The anatomy of a DQG certificate for singlet ReN, (10e, 9o)

The bond length is set to 1.64 Å. H is the Coulomb Hamiltonian of 10 electrons in the 9 natural orbitals of a ¹A₁ CASSCF/def2-SVP (core potential on Re) solution, with 6 inner orbitals (4 a₁, 1 b₁, 1 b₂) kept full. This finite model is defined by its integrals in double precision, and its lower bounds say nothing about the continuum.

Orbitals (C2v labels; main atomic weights):
1 (a₁): N 2sσ
2 (a₁): σ; N 2p 61%, Re 5d 33%
3 (b₁), 4 (b₂): π; N 2p 53%, Re 5d 46%
5 (a₁), 6 (a₂): Re 5dδ
7 (b₁), 8 (b₂): π*; Re 5d 52%, N 2p 46%
9 (a₁): σ*; Re 5d 37%, N 2p 34%

The determinant Φ with occupations |222220000⟩ lies at −131.7586 hartree. E is H's lowest singlet eigenvalue, in millihartree (mEh) from there, and −E will be called the correlation energy. Which spin and symmetry blocks of the D, Q and G conditions carry the lower bound, and which squares hold its slack?

Energy bounds are rounded outwards (lower ones down, upper ones up). The gaps and percentages that follow come from the printed numbers, except the channels' shares in Φ and Ψ, which are rounded to add up to 100%.

⟨H⟩ is linear in the one- and two-electron density matrices (the moments), so its minimum under conditions that every state obeys is a lower bound, here certified in interval arithmetic. The minimizing moments are called the optimum. With annihilators a, occupations n = a†a and their total N, ⟨B†B⟩ ≥ 0 for any linear combination B of monomials aa (D), a†a† (Q) or a†a (G). For aaa (T1) or a†aa (T2), the three-electron terms cancel in ⟨B†B + BB†⟩ ≥ 0. T2′ is ⟨B†B + CC†⟩ ≥ 0, where C is of type a†aa and B adds single annihilators to it. The moments are spin-invariant, and obey the sum rules ⟨X(N − 10)⟩ = ⟨XS_z⟩ = 0 for X = 1 or a†a. So the 10 electrons form 15 singlet and 30 triplet pairs, and the 8 holes 10 and 18. The singlet operators are P(p,q) = (a_p↑a_q↓ + a_q↑a_p↓)/√2, P(p,p) = a_p↑a_p↓ and C(p,q) = (a†_p↑a_q↑ + a†_p↓a_q↓)/√2, and the triplets are represented by R(p,q) = a_p↑a_q↑ and M(p,q) = a†_p↑a_q↓. Each condition thus splits into a singlet and a triplet channel, which are matrices with a row for each operator.

Full CI (1,380 ¹A₁ functions) gives a state Ψ with the leading weights |222202000⟩ 0.447, |222220000⟩ 0.447, |221102110⟩ 0.010, |221120110⟩ 0.010, |220220200⟩ 0.0083, |222020020⟩ 0.0083 and occupations 1.993, 1.943, 1.918, 1.918, 1.000, 1.000, 0.085, 0.085, 0.057. With such a weight, Φ may lie well above the Hartree–Fock determinant, which would make relative gaps look smaller. Another singlet has practically the same energy, so an optimum may resemble a mixture of states more than Ψ. Ψ proves E ≤ −190.634 and is numerically exact, so a lower bound's gap to that is its own slack. DQG gives E ≥ −206.64 in 0.2 s, a gap of 16.006 mEh, or 8.4% of the correlation energy.

The multipliers found write H − L = Σ w B†B, with L the bound and w ≥ 0 in mEh, up to the sum rules and the spin average. So in Φ the squares add up to −L = 206.64 mEh. These are the largest, with the leading terms of each normalized B (all such details are uncertified).
block | terms of B that annihilate Φ | its other terms | w | ⟨B†B⟩ in Φ | product
G singlet A₁ | 0.54 C(2,9) − 0.44 C(3,7) − 0.44 C(4,8) + … | −0.29 C(5,5) − 0.20 C(7,3) − 0.20 C(8,4) + 0.16 C(9,2) + 0.14 C(1,1) + … | 1467 | 0.10 | 147
Q singlet A₁ | 0.96 P†(1,1) − 0.14 P†(1,2) + … | 0.07 P†(7,7) + 0.07 P†(8,8) + 0.05 P†(9,9) | 942 | 0.011 | 10.4
G triplet A₁ | 0.50 M(2,9) − 0.41 M(3,7) − 0.41 M(4,8) + … | 0.10 M(7,3) + 0.10 M(8,4) − 0.07 M(9,2) − 0.03 M(9,1) | 327 | 0.026 | 8.50
D singlet A₁ | 0.69 P(9,9) + 0.44 P(7,7) + 0.44 P(8,8) + … | 0.14 P(5,5) + 0.09 P(2,2) + 0.09 P(3,3) + 0.09 P(4,4) + 0.06 P(1,1) | 130 | 0.049 | 6.37
That is 83% of the sum.

In Ψ they add up to the gap, and the bound would be exact if every B annihilated Ψ. These are the largest there.
block | terms of B that annihilate Φ | its other terms | w | ⟨B†B⟩ in Ψ | product
G singlet A₁ | 0.54 C(2,9) − 0.44 C(3,7) − 0.44 C(4,8) + … | −0.29 C(5,5) − 0.20 C(7,3) − 0.20 C(8,4) + 0.16 C(9,2) + 0.14 C(1,1) + … | 1467 | 0.0019 | 2.79
G singlet B₂ | 0.69 C(1,4) + 0.49 C(2,8) − 0.28 C(9,8) + … | 0.05 C(6,3) − 0.04 C(8,5) + 0.02 C(8,2) + 0.02 C(9,4) − 0.01 C(8,1) | 131 | 0.0069 | 0.904
G singlet B₁ | 0.69 C(1,3) + 0.49 C(2,7) − 0.28 C(9,7) + … | 0.05 C(6,4) + 0.04 C(7,5) + 0.02 C(7,2) + 0.02 C(9,3) − 0.01 C(7,1) | 131 | 0.0069 | 0.904
Q singlet A₁ | 0.96 P†(1,1) − 0.14 P†(1,2) + … | 0.07 P†(7,7) + 0.07 P†(8,8) + 0.05 P†(9,9) | 942 | 0.00070 | 0.659
That is 33% of the sum.

Each channel's share of those two sums, over all its squares before rounding, and the bound without it:
channel | rows | in Φ | in Ψ | E ≥ without it | factor on the gap
D singlet | 45 | 4% | 4% | −216.6 | ×1.62
D triplet | 36 | < 1% | 5% | −208.35 | ×1.11
Q singlet | 45 | 9% | 13% | −236.0 | ×2.83
Q triplet | 36 | < 1% | 2% | −208.95 | ×1.14
G singlet | 81 | 77% | 66% | −1807 | ×101
G triplet | 81 | 10% | 10% | −220.1 | ×1.84

Without the G singlet, the optimum violates G, for example on orbitals 2 [σ], 4 [π], 8 [π*] and 9 [σ*]. Take B₁ = a†₈↑a₄↑, B₂ = a†₂↑a₉↑ and B₃ = a†₂↓a₉↓.
rounded mean of | Ψ | optimum
B₁†B₁ = n₄↑(1−n₈↑) = n₄↑ − n₄↑n₈↑ | 0.955 | 0.521
B₂†B₂ = (1−n₂↑)n₉↑ = n₉↑ − n₂↑n₉↑ | 0.027 | 0.124
B₃†B₃ = (1−n₂↓)n₉↓ = n₉↓ − n₂↓n₉↓ | 0.027 | 0.124
B₁†B₂ = a†₄↑a₈↑a†₂↑a₉↑ = −a†₂↑a†₄↑a₉↑a₈↑ | 0.056 | 0.266
B₁†B₃ = a†₄↑a₈↑a†₂↓a₉↓ = −a†₂↓a†₄↑a₉↓a₈↑ | 0.075 | 0.275
B₂†B₃ = a†₉↑a₂↑a†₂↓a₉↓ = −a†₂↓a†₉↑a₉↓a₂↑ | 0.015 | −0.075
For B = B₁ − B₂ − B₃, the last column gives ⟨B†B⟩ = 0.521 + 0.124 + 0.124 − 2×0.266 − 2×0.275 − 2×0.075 = −0.463, against 0.777 in Ψ.

Without the Q singlet, the optimum violates Q, for example on orbitals 4 [π] and 5, 6 [Re 5dδ]. Take B₁ = a†₆↑a†₆↓, B₂ = a†₅↑a†₅↓ and B₃ = a†₄↑a†₄↓.
rounded mean of | Ψ | optimum
B₁†B₁ = (1−n₆↑)(1−n₆↓) = 1 − n₆↑ − n₆↓ + n₆↑n₆↓ | 0.499 | 0.249
B₂†B₂ = (1−n₅↑)(1−n₅↓) = 1 − n₅↑ − n₅↓ + n₅↑n₅↓ | 0.499 | 0.249
B₃†B₃ = (1−n₄↑)(1−n₄↓) = 1 − n₄↑ − n₄↓ + n₄↑n₄↓ | 0.021 | 0.020
B₁†B₂ = a₆↓a₆↑a†₅↑a†₅↓ = a†₅↑a†₅↓a₆↓a₆↑ | −0.499 | −0.182
B₁†B₃ = a₆↓a₆↑a†₄↑a†₄↓ = a†₄↑a†₄↓a₆↓a₆↑ | 0.000 | −0.108
B₂†B₃ = a₅↓a₅↑a†₄↑a†₄↓ = a†₄↑a†₄↓a₅↓a₅↑ | 0.000 | −0.108
For B = B₁ + B₂ + B₃, the last column gives ⟨B†B⟩ = 0.249 + 0.249 + 0.020 − 2×0.182 − 2×0.108 − 2×0.108 = −0.278, against 0.021 in Ψ.

Without the G triplet, the optimum violates G, for example on orbitals 3 [π], 5, 6 [Re 5dδ] and 8 [π*]. Take B₁ = a†₆↑a₅↓, B₂ = a†₅↑a₆↓ and B₃ = a†₃↑a₈↓.
rounded mean of | Ψ | optimum
B₁†B₁ = n₅↓(1−n₆↑) = n₅↓ − n₅↓n₆↑ | 0.499 | 0.236
B₂†B₂ = (1−n₅↑)n₆↓ = n₆↓ − n₅↑n₆↓ | 0.499 | 0.236
B₃†B₃ = (1−n₃↑)n₈↓ = n₈↓ − n₃↑n₈↓ | 0.011 | 0.022
B₁†B₂ = a†₅↓a₆↑a†₅↑a₆↓ = −a†₅↑a†₅↓a₆↓a₆↑ | 0.499 | 0.256
B₁†B₃ = a†₅↓a₆↑a†₃↑a₈↓ = −a†₃↑a†₅↓a₈↓a₆↑ | 0.000 | −0.055
B₂†B₃ = a†₆↓a₅↑a†₃↑a₈↓ = −a†₃↑a†₆↓a₈↓a₅↑ | 0.000 | 0.055
For B = B₁ − B₂ + B₃, the last column gives ⟨B†B⟩ = 0.236 + 0.236 + 0.022 − 2×0.256 − 2×0.055 − 2×0.055 = −0.238, against 0.011 in Ψ.

Without the D singlet, the optimum violates D, for example on orbitals 5, 6 [Re 5dδ] and 7 [π*]. Take B₁ = a₅↓a₅↑, B₂ = a₆↓a₆↑ and B₃ = a₇↓a₇↑.
rounded mean of | Ψ | optimum
B₁†B₁ = n₅↑n₅↓ | 0.499 | 0.269
B₂†B₂ = n₆↑n₆↓ | 0.499 | 0.269
B₃†B₃ = n₇↑n₇↓ | 0.023 | 0.026
B₁†B₂ = a†₅↑a†₅↓a₆↓a₆↑ | −0.499 | −0.193
B₁†B₃ = a†₅↑a†₅↓a₇↓a₇↑ | 0.000 | −0.106
B₂†B₃ = a†₆↑a†₆↓a₇↓a₇↑ | 0.000 | −0.106
For B = B₁ + B₂ + B₃, the last column gives ⟨B†B⟩ = 0.269 + 0.269 + 0.026 − 2×0.193 − 2×0.106 − 2×0.106 = −0.246, against 0.023 in Ψ.

Without the Q triplet, the optimum violates Q, for example on orbitals 3, 4 [π] and 5, 6 [Re 5dδ]. Take B₁ = a†₃↑a†₄↑ and B₂ = a†₅↑a†₆↑.
rounded mean of | Ψ | optimum
B₁†B₁ = (1−n₃↑)(1−n₄↑) = 1 − n₃↑ − n₄↑ + n₃↑n₄↑ | 0.006 | 0.008
B₂†B₂ = (1−n₅↑)(1−n₆↑) = 1 − n₅↑ − n₆↑ + n₅↑n₆↑ | 0.000 | −0.004
B₁†B₂ = a₄↑a₃↑a†₅↑a†₆↑ = a†₅↑a†₆↑a₄↑a₃↑ | 0.000 | −0.065
The last column's −0.004 for B₂ is already impossible, and the cross term makes it worse. For B = B₁ + B₂, ⟨B†B⟩ = 0.008 − 0.004 − 2×0.065 = −0.126, against 0.006 in Ψ.

Dropping a single symmetry block of G gives these lower bounds, and factors on the gap.
symmetry | rows | singlet | triplet
A₁ | 25 | −1803 (×101) | −217.2 (×1.66)
A₂ | 16 | −215.9 (×1.58) | −209.97 (×1.21)
B₁ | 20 | −217.8 (×1.70) | −206.68 (×1.00)
B₂ | 20 | −217.8 (×1.70) | −206.68 (×1.00)

Adding three-index channels to DQG, one at a time:
added | rows | E ≥ | gap closed | seconds
T1 doublet | 240 | −201.72 | 31% | 0.4
T1 quartet | 84 | −204.86 | 11% | 0.2
T2′ doublet | 738 | −192.487 | 88% | 2.3
T2′ quartet | 324 | −201.00 | 35% | 0.4
all four | 1386 | −192.487 | 88% | 3.1